6 to 22 fermions held together by springs and a Gaussian core

N identical fermions move in the three-dimensional continuum at zero total momentum, with H = Σpᵢ²/2m + Σv(rᵢⱼ) over all pairs and v(r) = r² + 2 exp(−(r/0.5)²). Units are ħ = m = 1. They have two spin states. Bound the bottom E of the spectrum when these hold 3 + 3, 4 + 4, 7 + 7 or 11 + 11 particles.

Bounds are rounded outwards (lower ones down, upper ones up), with each boson energy in the summary rounded up. Gaps come from the printed numbers.

Pairs. At zero total momentum H is the sum over pairs of ap² + v with a = 2/N (Hall–Post), so an even pair is above that operator's lowest even level, and an odd pair above its lowest odd one. Even pairs outnumber odd ones by at most Σ(column − row) over the Young diagram whose columns are the spin populations.
Stars. H is also half the sum, over each choice of a central particle, of the others moving independently around it in ap² + v with a = 1/(N − 1) (Lévy-Leblond). They must fill its levels by Pauli's rule. Let Fₙ be the sum of the lowest n states; labels such as 1p count the levels within a partial wave. A spin state with n particles then contributes [(N − n)Fₙ + nFₙ₋₁]/2.
Upper bounds come from determinants of oscillator orbitals, the lowest being exp(−r²/2s), filled in the order x, y, z, xx, xy, xz, yy, …. With Q quanta, their internal kinetic energy is (Q + (3/2)(N − 1))/2s, and their potential energy is a sum of Talmi integrals Iₖ, the means of v in the densities r²ᵏ exp(−r²/2s). As v is convex in r², any tangent α + λr² lies below it, and that solvable problem bounds E from the same side (envelope theory).

N = 3 + 3. At a = 1/3 the even and odd levels are at least 2.016 and 2.978. The diagram gives −3, so at least 9 of the 15 pairs are odd, and E ≥ 6 × 2.016 + 9 × 2.978 ≥ 38.89. At a = 1/5 the lowest states are at or above 1.692 (1s) and 2.370 (1p ×3), so E ≥ 3 F₃ + 3 F₂ = 3 × 6.432 + 3 × 4.062 ≥ 31.48. The determinant has Q = 4 and ⟨H⟩ = 5.75/s + 5I₀ + 8I₁ + 2I₂. At s = 0.311, I₀, I₁, … ≈ 1.240, 1.643, 2.202, so ⟨H⟩ ≈ 18.49 + 23.75 and E ≤ 42.24. The tangent at r = 1.16 has α ≈ 0.05868 and λ ≈ 0.9632, so E ≥ 15α + 11.5√(12λ) ≥ 39.97.

N = 4 + 4. At a = 1/4 the even and odd levels are at least 1.821 and 2.614. The diagram gives −8, so at least 18 of the 28 pairs are odd, and E ≥ 10 × 1.821 + 18 × 2.614 ≥ 65.26. At a = 1/7 the lowest states are at or above 1.529 (1s) and 2.058 (1p ×3), so E ≥ 4 F₄ + 4 F₃ = 4 × 7.703 + 4 × 5.645 ≥ 53.39. The determinant has Q = 6 and ⟨H⟩ = 8.25/s + (31/4)I₀ + (33/2)I₁ + (15/4)I₂. At s = 0.275, I₀, I₁, … ≈ 1.1744, 1.4842, 1.9591, so ⟨H⟩ ≈ 30.00 + 40.94 and E ≤ 70.94. The tangent at r = 1.1 has α ≈ 0.09235 and λ ≈ 0.9367, so E ≥ 28α + 16.5√(16λ) ≥ 66.46.

N = 7 + 7. At a = 1/7 the even and odd levels are at least 1.529 and 2.058. The diagram gives −35, so at least 63 of the 91 pairs are odd, and E ≥ 28 × 1.529 + 63 × 2.058 ≥ 172.4. At a = 1/13 the lowest states are at or above 1.309 (1s), 1.630 (1p ×3) and 2.064 (1d ×5), so E ≥ 7 F₇ + 7 F₆ = 7 × 12.391 + 7 × 10.327 ≥ 159.0. The determinant has Q = 18 and ⟨H⟩ = 18.75/s + (1129/64)I₀ + (821/16)I₁ − (113/32)I₂ + (329/16)I₃ + (321/64)I₄. At s = 0.211, I₀, I₁, … ≈ 1.087, 1.224, 1.540, 1.922, 2.330, so ⟨H⟩ ≈ 88.86 + 127.75 and E ≤ 216.7. The tangent at r = 1.07 has α ≈ 0.1145 and λ ≈ 0.9179, so E ≥ 91α + 37.5√(28λ) ≥ 200.5.

N = 11 + 11. At a = 1/11 the even and odd levels are at least 1.360 and 1.729. The diagram gives −99, so at least 165 of the 231 pairs are odd, and E ≥ 66 × 1.360 + 165 × 1.729 ≥ 375.0. At a = 1/21 the lowest states are at or above 1.190 (1s), 1.398 (1p ×3), 1.703 (1d ×5), 2.001 (2s) and 2.063 (1f ×7), so E ≥ 11 F₁₁ + 11 F₁₀ = 11 × 17.963 + 11 × 15.900 ≥ 372.4. The determinant has Q = 36 and ⟨H⟩ = 33.75/s + ⟨V⟩. At s = 0.173, ⟨H⟩ ≈ 195.087 + 305.714 and E ≤ 500.9. The tangent at r = 1.02 has α ≈ 0.1609 and λ ≈ 0.8753, so E ≥ 231α + 67.5√(44λ) ≥ 456.0.

Summary. The first bound puts every pair in the even level. The gap is between the best lower bound and the upper one, relative to the trial state's kinetic energy.
N | no Pauli rule | parity | stars | envelope | upper bound | gap
3 + 3 | 30.24 | 38.89 | 31.48 | 39.97 | 42.24 | 12% (envelope)
4 + 4 | 50.98 | 65.26 | 53.39 | 66.46 | 70.94 | 15% (envelope)
7 + 7 | 139.1 | 172.4 | 159.0 | 200.5 | 216.7 | 18% (envelope)
11 + 11 | 314.1 | 375.0 | 372.4 | 456.0 | 500.9 | 23% (envelope)
Subtracting the energy of a Gaussian state of as many bosons proves that antisymmetry costs at least 39.97 − 30.51 = 9.46 for N = 6, 66.46 − 51.61 = 14.85 for N = 8, 200.5 − 142.2 = 58.3 for N = 14 and 456.0 − 324.4 = 131.6 for N = 22.